A ladder of bounds on the lowest ¹A₁g, ³T₁u and ¹T₁u levels of LiH₆⁷⁺ (centred octahedron, R = 1 bohr)

Two electrons move in the continuum around fixed nuclei: H(1) and H(2) are the poles of a regular octahedron and H(3), H(4), H(5) and H(6) go round its equator, all at a distance R from Li at its centre, where R = 1. In atomic units Ĥ = h₁ + h₂ + 1/r₁₂, with h = −∇²/2 − 3/r_Li − 1/r_H(1) − 1/r_H(2) − 1/r_H(3) − 1/r_H(4) − 1/r_H(5) − 1/r_H(6). Energies omit the nuclear repulsion, 6·3/1 + 12·1/1.4142 + 3·1/2 ≈ 27.985. The point group is Oh, with Li at (0, 0, 0) and H(1) at (0, 1.00, 0) and the others placed by symmetry. In each of the sectors ¹A₁g (totally symmetric), ³T₁u (transforming like z) and ¹T₁u, the levels are E₀ ≤ E₁ ≤ …, with each multiplet counted once. Enclose E₀.

Bounds are rounded outwards (lower ones and ρ down, upper ones up). Percentage gaps come from the printed numbers.

The simplest bound unites the centres. With the hydrogen-like g_A = −∇²/2 − 9/r_A, h = (1/3)g_Li + (1/9)g_H(1) + (1/9)g_H(2) + (1/9)g_H(3) + (1/9)g_H(4) + (1/9)g_H(5) + (1/9)g_H(6), so dropping the repulsion and filling each g's shells gives at least −81 for singlets (1s²) and −50.625 for triplets (1s 2s). The states of h below −2.82 are counted by the eigenvalues above 1 of its Birman–Schwinger kernel. Expanding that in 1428 Sturmians, with a bound on the rest, shows that eigenvalue number 15 is at most 0.96, so there are only 14: 3×a₁g + 2×t₁u + eg + t₂g. Gaussian orbitals |i⟩ approximate those, and eg + t₁u + t₂g + a₁g more, marked °, allow for correlation. Bounds on their residuals prove h ≥ Σ eᵢ|i⟩⟨i| − 2.82(1 − P), where P projects on all 23. These are the main ones used below, with their radius about the centre of charge, their mean inverse distance from each kind of centre (which shows where they sit) and their e:

orbital | √⟨r²⟩ | ⟨1/r_Li⟩ | ⟨1/r_H(1)⟩ | e
1a₁g | 0.550 | 3.06 | 1.00 | −10.465
1t₁u | 1.07 | 1.17 | 0.93 | −6.151
2a₁g | 1.30 | 1.43 | 0.82 | −5.416
2t₁u | 2.1 | 0.69 | 0.57 | −3.234
3a₁g | 2.4 | 0.71 | 0.51 | −2.944
3t₁u° | 1.4 | 1.45 | 0.92 | −2.016

¹A₁g has 4·5/2 (a₁g⊗a₁g) + 3·4/2 (t₁u⊗t₁u) + 2·3/2 (eg⊗eg) + 2·3/2 (t₂g⊗t₂g) = 22 configurations. ³T₁u has 4·3 (a₁g⊗t₁u) + 3·2 (t₁u⊗eg) + 3·2 (t₁u⊗t₂g) = 24 configurations. ¹T₁u has 4·3 (a₁g⊗t₁u) + 3·2 (t₁u⊗eg) + 3·2 (t₁u⊗t₂g) = 24 configurations. Without repulsion a configuration has its bare energy, the sum of its e. A state with an electron outside P is only known to lie above −10.465 − 2.82 = −13.285, a ceiling on every bound from these orbitals. Bazley's projection restores part of the repulsion: by Cauchy–Schwarz, 1/r₁₂ is at least the operator that is (Q r₁₂ Q)⁻¹ on a set Q of configurations and 0 elsewhere, so that replacement lowers every level.

Alone in Q, a configuration is lifted by 1/⟨r₁₂⟩, which is less than its true ⟨1/r₁₂⟩, while the others stay at their bare energies. The lowest few are:

sector | configuration | bare | ⟨r₁₂⟩ | bare + 1/⟨r₁₂⟩ | ⟨1/r₁₂⟩
¹A₁g | (1a₁g)² | −10.465 − 10.465 = −20.930 | 0.6997 | −19.50 | 1.93
¹A₁g | 1a₁g 2a₁g | −10.465 − 5.416 = −15.881 | 1.271 | −15.09 | 1.21
¹A₁g | 1a₁g 3a₁g | −10.465 − 2.944 = −13.409 | 2.322 | −12.98 | 0.626
¹A₁g | (1t₁u)² | −6.151 − 6.151 = −12.302 | 1.341 | −11.56 | 1.09
³T₁u | 1a₁g 1t₁u | −10.465 − 6.151 = −16.616 | 1.197 | −15.78 | 0.970
³T₁u | 1a₁g 2t₁u | −10.465 − 3.234 = −13.699 | 2.023 | −13.20 | 0.613
³T₁u | 1a₁g 3t₁u° | −10.465 − 2.016 = −12.481 | 1.264 | −11.69 | 1.07
³T₁u | 1t₁u 2a₁g | −6.151 − 5.416 = −11.567 | 1.725 | −10.99 | 0.698
¹T₁u | 1a₁g 1t₁u | −10.465 − 6.151 = −16.616 | 1.032 | −15.65 | 1.24
¹T₁u | 1a₁g 2t₁u | −10.465 − 3.234 = −13.699 | 1.999 | −13.20 | 0.700
¹T₁u | 1a₁g 3t₁u° | −10.465 − 2.016 = −12.481 | 1.225 | −11.66 | 1.35
¹T₁u | 1t₁u 2a₁g | −6.151 − 5.416 = −11.567 | 1.385 | −10.84 | 0.915

With Q made of all configurations of the lowest orbitals (34 s in all), each sector's first two levels are bounded as follows:

orbitals | size of Q in ¹A₁g | E₀ ≥ | E₁ ≥ | size of Q in ³T₁u | E₀ ≥ | E₁ ≥ | size of Q in ¹T₁u | E₀ ≥ | E₁ ≥
1 | 1 | −19.501 | −15.881 | 0 | −16.616 | −13.699 | 0 | −16.616 | −13.699
4 | 2 | −19.473 | −15.881 | 1 | −15.781 | −13.699 | 1 | −15.648 | −13.699
5 | 4 | −19.391 | −14.989 | 2 | −15.763 | −13.699 | 2 | −15.648 | −13.699
7 | 5 | −19.390 | −14.988 | 3 | −15.759 | −13.699 | 3 | −15.636 | −13.699
14 | 11 | −19.362 | −14.939 | 10 | −15.729 | ceiling | 10 | −15.587 | ceiling
19 | 16 | −19.324 | −14.928 | 18 | −15.708 | ceiling | 18 | −15.542 | ceiling
23 | 22 | −19.268 | −14.834 | 24 | −15.699 | ceiling | 24 | −15.527 | ceiling

For a normalized ψ of K symmetrized correlated Gaussians, λ = ⟨Ĥ⟩ is an upper bound and r = (Ĥ − λ)ψ is the residual. If λ < ρ ≤ E₁, then (Ĥ − E₀)(Ĥ − ρ) ≥ 0, which gives Temple's E₀ ≥ λ − ‖r‖²/(ρ − λ). Even with half its kinetic energy, h is certified to stay above −16.2. So with T the electrons' kinetic energy and any s > 0, Ĥ + c ≥ (T + s)/2 for c = 32.4 + s/2. Dividing the product by Ĥ + c discounts the residual's short wavelengths, and gives the weighted bound E₀ ≥ λ − μ(ρ + c)/(ρ − λ) for a certified μ ≥ 2⟨r|(T + s)⁻¹|r⟩. Both norms are rounded up far enough to cover the rounding of λ.

¹A₁g has ρ = −14.834, s = 5 and c = 34.9:

K | λ | ‖r‖² | μ | Temple's bound | weighted bound | seconds
1 | −18.370 | 43.9 | 1.38 | −30.8 | −26.202 | 0.5
2 | −18.956 | 38.0 | 0.389 | −28.18 | −20.850 | 0.9
4 | −19.085 | 22.6 | 0.112 | −24.41 | −19.614 | 2.0
8 | −19.1247 | 11.7 | 0.0211 | −21.86 | −19.2234 | 5.3
16 | −19.1321 | 5.35 | 0.00284 | −20.38 | −19.1454 | 16
32 | −19.13311 | 2.44 | 0.000259 | −19.701 | −19.13432 | 57

In the last row ρ − λ = 4.29911, so the weighted bound subtracts 0.000259·20.066/4.29911 ≤ 0.00121.

³T₁u has ρ = −13.285, s = 10 and c = 37.4:

K | λ | ‖r‖² | μ | Temple's bound | weighted bound | seconds
1 | −15.023 | 23.8 | 0.860 | −28.8 | −26.956 | 0.2
2 | −15.498 | 23.3 | 0.290 | −26.1 | −18.659 | 0.4
4 | −15.614 | 16.5 | 0.0999 | −22.70 | −16.649 | 0.8
8 | −15.659 | 10.4 | 0.0287 | −20.04 | −15.951 | 2.2
16 | −15.6715 | 4.78 | 0.00616 | −17.68 | −15.7338 | 6.4
32 | −15.67400 | 2.17 | 0.000838 | −16.583 | −15.68246 | 22
64 | −15.674328 | 0.795 | 7.97×10⁻⁵ | −16.008 | −15.675133 | 84

In the last row ρ − λ = 2.389328, so the weighted bound subtracts 7.97×10⁻⁵·24.115/2.389328 ≤ 0.000805.

¹T₁u has ρ = −13.285, s = 10 and c = 37.4:

K | λ | ‖r‖² | μ | Temple's bound | weighted bound | seconds
1 | −14.771 | 26.0 | 0.926 | −32.3 | −29.799 | 0.2
2 | −15.274 | 24.9 | 0.311 | −27.8 | −19.045 | 0.4
4 | −15.398 | 17.2 | 0.105 | −23.54 | −16.597 | 0.9
8 | −15.441 | 11.1 | 0.0380 | −20.59 | −15.867 | 2.1
16 | −15.4568 | 5.99 | 0.00769 | −18.22 | −15.5422 | 6.5
32 | −15.4600 | 2.43 | 0.00105 | −16.58 | −15.4717 | 21
64 | −15.46040 | 0.982 | 0.000118 | −15.912 | −15.46171 | 87

In the last row ρ − λ = 2.17540, so the weighted bound subtracts 0.000118·24.115/2.17540 ≤ 0.00131.

Here are the lower bounds together. In brackets is each one's gap to the best upper bound, relative to the ionization energy (the ion's ground energy, from a separate trial function, less this level's upper bound: −10.465 + 19.133 = 8.668 for ¹A₁g, −10.465 + 15.674 = 5.209 for ³T₁u, −10.465 + 15.460 = 4.995 for ¹T₁u).

method | ¹A₁g | ³T₁u | ¹T₁u
united centres | −81 (714%) | −50.625 (671%) | −81 (1312%)
bare | −20.930 (21%) | −16.616 (18%) | −16.616 (23%)
Bazley, one configuration | −19.501 (4.2%) | −15.781 (2.0%) | −15.648 (3.8%)
Bazley, 23 orbitals | −19.268 (1.6%) | −15.699 (0.47%) | −15.527 (1.3%)
Temple | −19.701 (6.6%) | −16.008 (6.4%) | −15.912 (9.0%)
weighted | −19.13432 (0.014%) | −15.675133 (0.015%) | −15.46171 (0.026%)
E₀ ∈ | [−19.13432, −19.13311] | [−15.675133, −15.674328] | [−15.46171, −15.46040]

³T₁u − ¹A₁g is in [3.457977, 3.459992], and the first row whose bound on ³T₁u proves that order is "bare". ¹T₁u − ¹A₁g is in [3.67140, 3.67392], and the first row whose bound on ¹T₁u proves that order is "bare". Adding at least 27.985 for the centres puts ¹A₁g above 8.850, at least 16.072 above separated ground-state Li⁺ + H⁺ + H⁺ + H⁺ + H⁺ + H⁺ + H⁺ (at most −(3 − 5/16)² ≤ −7.222, by a screened 1s² trial function). Adding at least 27.985 for the centres puts ³T₁u above 12.309, at least 17.309 above separated ground-state Li²⁺ + H + H⁺ + H⁺ + H⁺ + H⁺ + H⁺ (−9/2 − 1/2 = −5). The lowest triplet is ³T₁u, as the same methods give ³A₁g ≥ −15.060, ³Eg ≥ −14.041, ³T₂g ≥ −13.563 and at least −13.285 in every other sector. The last trial functions have these means, which are not bounds (Σ runs over the electrons, and equivalent centres are averaged):

state | kinetic energy | r₁₂ | 1/r₁₂ | Σ1/r_Li | Σ1/r_H(1)
¹A₁g | 7.936 | 0.793 | 1.669 | 5.602 | 1.989
³T₁u | 7.089 | 1.27 | 0.912 | 4.088 | 1.902
¹T₁u | 7.134 | 1.16 | 1.077 | 4.118 | 1.886